22 particles with the Coulomb repulsion 1/r in a periodic 3D cell

22 identical classical particles lie in a periodic cell of volume 22, which is the primitive cell of an fcc lattice. They and their images interact by v(r) = 1/r, in a uniform neutralizing background. Enclose e₀, the least value of the energy per particle e.

Bounds are rounded outwards (lower ones down, upper ones up). Gaps come from the printed bounds.

The edges are 3.145, 3.145, 3.145, and the wave exp(2πik·x) with indices (n₁ n₂ n₃) has k² = q/19.784, where q = 3n₁² + 3n₂² + 3n₃² − 2n₁n₂ − 2n₁n₃ − 2n₂n₃. Take Ewald's split v = s + w with s = erfc(√π r)/r, and let a hat denote the Fourier transform. Then e = b + ½ Σ s(r) + ½ Σ m ŵ(k). The first sum is over a particle's partners and images, averaged over particles, and the second over k ≠ 0, with m = |Σ exp(2πik·x)|²/484. The constant is b = [−ŝ(0) − w(0)]/2 = −1.5. Both sums are nonnegative, and a particle's own images give 6.06×10⁻¹⁵, so e₀ ≥ −1.5000.

A Bravais lattice fits if its reciprocal basis has integer indices with determinant ±22. The best found are:
basis | q | first three r (partners) | ½ Σ s | ½ Σ m ŵ | e, at most
(3 1 1) (1 2 −1) (0 3 2) | 19, 20, 27 | 0.937 (2), 1.117 (2), 1.135 (2) | 0.03474 | 0.03834 | −1.4269
(3 2 2) (1 −1 −2) (1 3 0) | 19, 20, 24 | 0.98 (2), 1.001 (2), 1.107 (2) | 0.0355 | 0.0397 | −1.4248
(1 −1 −2) (2 −1 1) (3 3 2) | 20, 20, 24 | 0.927 (2), 1.089 (2), 1.107 (2) | 0.0367 | 0.0391 | −1.4242
(2 −1 0) (2 3 2) (1 0 3) | 19, 19, 24 | 0.948 (2), 1.06 (4), 1.254 (4) | 0.0367 | 0.0414 | −1.4219
The best of 304 numerical descents is lower by 0.0097. A particle's nearest partners average 5.36 at 1.02–1.09, 0.55 at 1.10–1.11, 4.55 at 1.14–1.23, 0.55 at 1.26, 0.18 at 1.28 and 0.36 at 1.30–1.31, and its verified energy gives e₀ ≤ −1.4366.

Following Delsarte and Yudin, move a function g(x) = Σ g_k cos(2πk·x)/22 from the first sum to the second. Both stay nonnegative if g lies below s summed over images and g_k ≥ −ŵ(k), and the bound rises by [g₀ − g(0)]/2. Linear programs find g, and Taylor bounds on boxes prove the inequality. Gaps are relative to the 0.0634 between b and the upper bound. Unused waves have g_k = 0, so their ½ Σ m ŵ is dropped, which is listed for the best trial on the same scale. The relaxed (dual) optimum can give an unused wave an impossible m ≤ −0.002, and the first with k² < 5.5 is named.
q up to | waves | lower bound | gap | dropped | violated | seconds
4 | 14 | −1.4926 | 88% | 53% | m(2 1 1) = −0.24 | 0.1
12 | 58 | −1.4779 | 65% | 51% | m(2 2 0) = −0.52 | 0.2
24 | 136 | −1.4637 | 43% | 15% | m(4 3 1) = −0.075 | 0.3
48 | 338 | −1.4472 | 17% | under 0.1% | m(4 4 1) = −0.081 | 0.7
72 | 644 | −1.4468 | 16% | under 0.1% | m(6 4 2) = −0.030 | 1.8
96 | 964 | −1.4467 | 16% | under 0.1% | m(5 5 0) = −0.0075 | 6.9
So −1.4467 ≤ e₀ ≤ −1.4366.

Some waves of the best certificate, with m averaged over those related by symmetry (uncertified; 0 means zero within the solvers' tolerance):
indices | number | q | k | ŵ | ŵ + g_k | m, relaxed | m, trial
(1 1 1) | 8 | 3 | 0.389 | 1.30 | 1.26 | 0 | 6×10⁻⁵
(1 1 0) | 6 | 4 | 0.450 | 0.834 | 0.791 | 0 | 4×10⁻⁶
(2 1 1) | 12 | 8 | 0.636 | 0.221 | 0.180 | 0 | 0.0001
(2 2 1) | 24 | 11 | 0.746 | 0.0998 | 0.0644 | 0 | 6×10⁻⁵
(2 2 2) | 8 | 12 | 0.779 | 0.0781 | 0.0436 | 0 | 0.0031
(2 2 0) | 6 | 16 | 0.899 | 0.0310 | 0.0063 | 0 | 0.0011
(3 2 2) | 24 | 19 | 0.980 | 0.0162 | 0.00032 | 0 | 0.048
(3 2 1) | 24 | 20 | 1.005 | 0.0131 | 1.5×10⁻⁶ | 0 | 0.015
(3 3 2) | 24 | 24 | 1.101 | 0.00581 | 0 | 0.24 | 0.16
(3 3 1) | 24 | 27 | 1.168 | 0.00320 | 0 | 0.19 | 0.15
(3 3 3) | 8 | 27 | 1.168 | 0.00320 | 0 | 0.27 | 0.24
(4 2 2) | 12 | 32 | 1.272 | 0.00122 | 0 | 0.090 | 0.032
(4 3 1) | 24 | 40 | 1.422 | 0.000275 | 0.00093 | 0 | 0.060
Over all waves, and from unrounded values, the trial's ½ Σ (ŵ + g_k) m is 31% of the gap, with 7% from (4 3 1), and its pairs' s − g is the rest.

The infinite bcc crystal has e = −1.4442. That lies within the enclosure, so no frustration is proved.